A quantum Hall bilayer at total filling 2/3 of bilayer graphene's N = 2 Landau level, with softened Coulomb repulsion

Spin-polarized electrons, half in each of two infinite planes, are confined to bilayer graphene's N = 2 Landau level, at total filling ν = 2/3, with no tunnelling. Lengths are in magnetic lengths ℓ, and energies in e²/ℓ. The Coulomb law is softened over a length 1. The pair potential is v(r) = 1/√(r² + 1), with transform v̂(k) = 2π exp(−k)/k. The level's form factor is F = 1 − (1/2)x + (1/16)x², with x = k². Between the layers it is v_o = v(√(r² + d²)), for separations d = 0.2, 0.8 and 2. We bound ε, the least interaction energy per particle less the uniform mean field, in this projected model.

Bounds are rounded outwards: lower ones and their terms down, and upper ones (the trial states' energies) up. Gaps and percentages come from the printed numbers.

A particle has on average aₘ ≥ 0 partners of relative angular momentum m in its own layer, and bₘ ≥ 0 in the other. The guiding centres Rⱼ have three nonnegative structure factors s = ⟨|Σⱼσⱼ exp(ik·Rⱼ)|²⟩/N, averaged over angles. In s₊, σ = 1 and the mean density's peak is removed; in s₋, σ = ±1 by layer; and in sₓ, σ flips the layer. With [f] = ∫s f exp(−x/2) dx, x = k² and Laguerre's Lₘ(x),

aₘ = 2/3 − 2(−1)ᵐ + ([Lₘ]₊ + [Lₘ]₋)/2, bₘ = 2/3 + ([Lₘ]₊ − [Lₘ]₋)/2, [Lₘ]ₓ = (−1)ᵐ(2 − bₘ).

The last relation holds because swapping a pair's labels is, by the statistics, swapping its positions. Likewise aₘ = 0 for even m. With U_± = F²(v̂ ± v̂_o)/(8π), ε = ε₀ + ([U₊]₊ + [U₋]₋)/2, where ε₀ = −½∫(U₊ + U₋) exp(−x/2) dx = −0.23678, rounded down. Since s ≥ 0, any W ≤ U has [W] ≤ [U], and any Y ≥ 0 has [Y] ≥ 0. A certificate is a W whose moment the constraints bound from below. Interval arithmetic proves each inequality for all x > 0.

d = 0.2. No short certificate was found that gains much.

d = 0.8.
W₊ = 0.00351L₀ + 0.00152L₁ + 0.000725L₂ + 0.00003L₄ + 0.00001L₅ = 0.005795 − 0.00314x + 0.001005x²/2 − 0.00022x³/6 + 0.00008x⁴/24 − 0.00001x⁵/120 ≤ U₊
W₋ = 0.00294L₀ + 0.00152L₁ + 0.000625L₂ + 0.00003L₄ + 0.00001L₅ = 0.005125 − 0.00294x + 0.000905x²/2 − 0.00022x³/6 + 0.00008x⁴/24 − 0.00001x⁵/120 ≤ U₋
Y = 0.00001L₀ ≥ 0

x | 0.5 | 1 | 2.2 | 3 | 4 | 5.8 | 8.4 | 8.7
U₊ | 0.1860 | 0.0511 | 0.0026 | 0.0002 | 0 | 0.0006 | 0.0100 | 0.0122
W₊ | 0.0043 | 0.0031 | 0.0010 | 0.0002 | −0.0003 | 0.0006 | 0.0063 | 0.0073
U₋ | 0.0184 | 0.0071 | 0.0005 | 0.00004 | 0 | 0.0002 | 0.0039 | 0.0048
W₋ | 0.0038 | 0.0026 | 0.0005 | −0.0004 | −0.0010 | −0.0006 | 0.0037 | 0.0046
Y | 0.00001 | 0.00001 | 0.00001 | 0.00001 | 0.00001 | 0.00001 | 0.00001 | 0.00001

So [W₊]₊ + [W₋]₋ − [Y]ₓ = 0.00958 − 0.01159ν + 0.00058b₀ + 0.00304a₁ + 0.0001b₂ + 0.00002a₅, and ε ≥ −0.23678 + 0.00092 = −0.23586.

d = 2.
W₊ = 0.00625L₀ + 0.00299L₁ + 0.001205L₂ + 0.000045L₃ = 0.01049 − 0.005535x + 0.00134x²/2 − 0.000045x³/6 ≤ U₊
W₋ = 0.00602L₀ + 0.00299L₁ + 0.001205L₂ + 0.000045L₃ = 0.01026 − 0.005535x + 0.00134x²/2 − 0.000045x³/6 ≤ U₋
Y = 0.00001L₀ ≥ 0

x | 0.5 | 1 | 2.4 | 2.5 | 4 | 7.6 | 7.8 | 10
U₊ | 0.1448 | 0.0376 | 0.0010 | 0.0007 | 0 | 0.0039 | 0.0046 | 0.0173
W₊ | 0.0079 | 0.0056 | 0.0010 | 0.0007 | −0.0014 | 0.0038 | 0.0045 | 0.0146
U₋ | 0.0595 | 0.0206 | 0.0007 | 0.0006 | 0 | 0.0037 | 0.0043 | 0.0166
W₋ | 0.0077 | 0.0054 | 0.0007 | 0.0005 | −0.0016 | 0.0036 | 0.0043 | 0.0144
Y | 0.00001 | 0.00001 | 0.00001 | 0.00001 | 0.00001 | 0.00001 | 0.00001 | 0.00001

So [W₊]₊ + [W₋]₋ − [Y]ₓ = 0.0172 − 0.02098ν + 0.00024b₀ + 0.00598a₁ + 0.00009a₃, and ε ≥ −0.23678 + 0.00160 = −0.23518.

Upper bounds come from Hartree–Fock states. In a coherent one every electron is in the layers' even superposition, and in a staggered one each layer has its own shifted copy of the pattern.

State | d = 0.2 | d = 0.8 | d = 2
coherent uniform occupation | −0.1573 | −0.1506 | −0.1330
coherent stripes | −0.2186 (period 5.1) | −0.2100 (period 5.1) | −0.1865 (period 5.2)
coherent triangular Wigner crystal | −0.2257 (of holes) | −0.2166 (of holes) | −0.1921 (of holes)
coherent triangular crystal of 2-particle bubbles | −0.2217 (of holes) | −0.2131 (of holes) | −0.1896 (of holes)
coherent triangular crystal of 3-particle bubbles | −0.2118 (of holes) | −0.2042 (of holes) | −0.1828 (of holes)
coherent triangular crystal of 4-particle bubbles | −0.1995 (of holes) | −0.1927 (of holes) | −0.1737 (of holes)
staggered stripes | −0.2178 (period 9.9) | −0.2077 (period 6.8) | −0.2028 (period 5.3)
staggered triangular Wigner crystal | −0.2162 | −0.2162 | −0.2161
staggered square Wigner crystal | −0.2164 | −0.2162 | −0.2159
staggered square crystal of 2-particle bubbles | −0.2179 | −0.2149 | −0.2088

Optimized lower bounds follow, first from the pair constraints up to a given m, and last with one group of them left out.

Constraints | d = 0.2 | d = 0.8 | d = 2 | Time
s ≥ 0 alone | −0.2368 | −0.2368 | −0.2368 | –
m ≤ 1 | −0.2368 | −0.2368 | −0.2367 | 0.06 s
m ≤ 3 | −0.2367 | −0.2359 | −0.2352 | 0.1 s
m ≤ 5 | −0.2367 | −0.2359 | −0.2351 | 0.1 s
m ≤ 7 | −0.2367 | −0.2358 | −0.2351 | 0.2 s
m ≤ 11 | −0.2367 | −0.2358 | −0.2350 | 0.2 s
m ≤ 15 | −0.2367 | −0.2357 | −0.2350 | 0.4 s
m ≤ 19 | −0.2367 | −0.2357 | −0.2350 | 0.5 s
m ≤ 19 without the statistics' zeros | −0.2367 | −0.2358 | −0.2350 | –
m ≤ 18 without aₘ ≥ 0 | −0.2368 | −0.2368 | −0.2368 | –
m ≤ 19 without bₘ ≥ 0 | −0.2367 | −0.2359 | −0.2350 | –
m ≤ 19 without sₓ ≥ 0 | −0.2367 | −0.2357 | −0.2350 | –

With gaps relative to the best trial energy:
At d = 0.2, −0.2367 ≤ ε ≤ −0.2257 (4.9%).
At d = 0.8, −0.2357 ≤ ε ≤ −0.2166 (8.8%).
At d = 2, −0.2350 ≤ ε ≤ −0.2161 (8.7%).

The first amplitudes at the relaxations' optima are uncertified, and 0 means under 0.0005. They're left out for d = 0.2.

m | 0 | 1 | 2 | 3 | 4 | 5 | 6 | 7
pseudopotential Vₘ in a layer | 0.432 | 0.364 | 0.313 | 0.273 | 0.244 | 0.221 | 0.203 | 0.189
d = 0.8, Vₘ across | 0.397 | 0.340 | 0.296 | 0.262 | 0.236 | 0.216 | 0.199 | 0.185
d = 0.8, aₘ | 0 | 0 | 0 | 1.06 | 0 | 2.48 | 0 | 3.30
d = 0.8, bₘ | 0 | 1.61 | 0 | 2.75 | 0 | 0 | 0 | 0
d = 2, Vₘ across | 0.307 | 0.274 | 0.248 | 0.227 | 0.210 | 0.195 | 0.183 | 0.172
d = 2, aₘ | 0 | 0 | 0 | 0.41 | 0 | 4.81 | 0 | 1.09
d = 2, bₘ | 0 | 1.23 | 2.13 | 0.25 | 0 | 0 | 0 | 0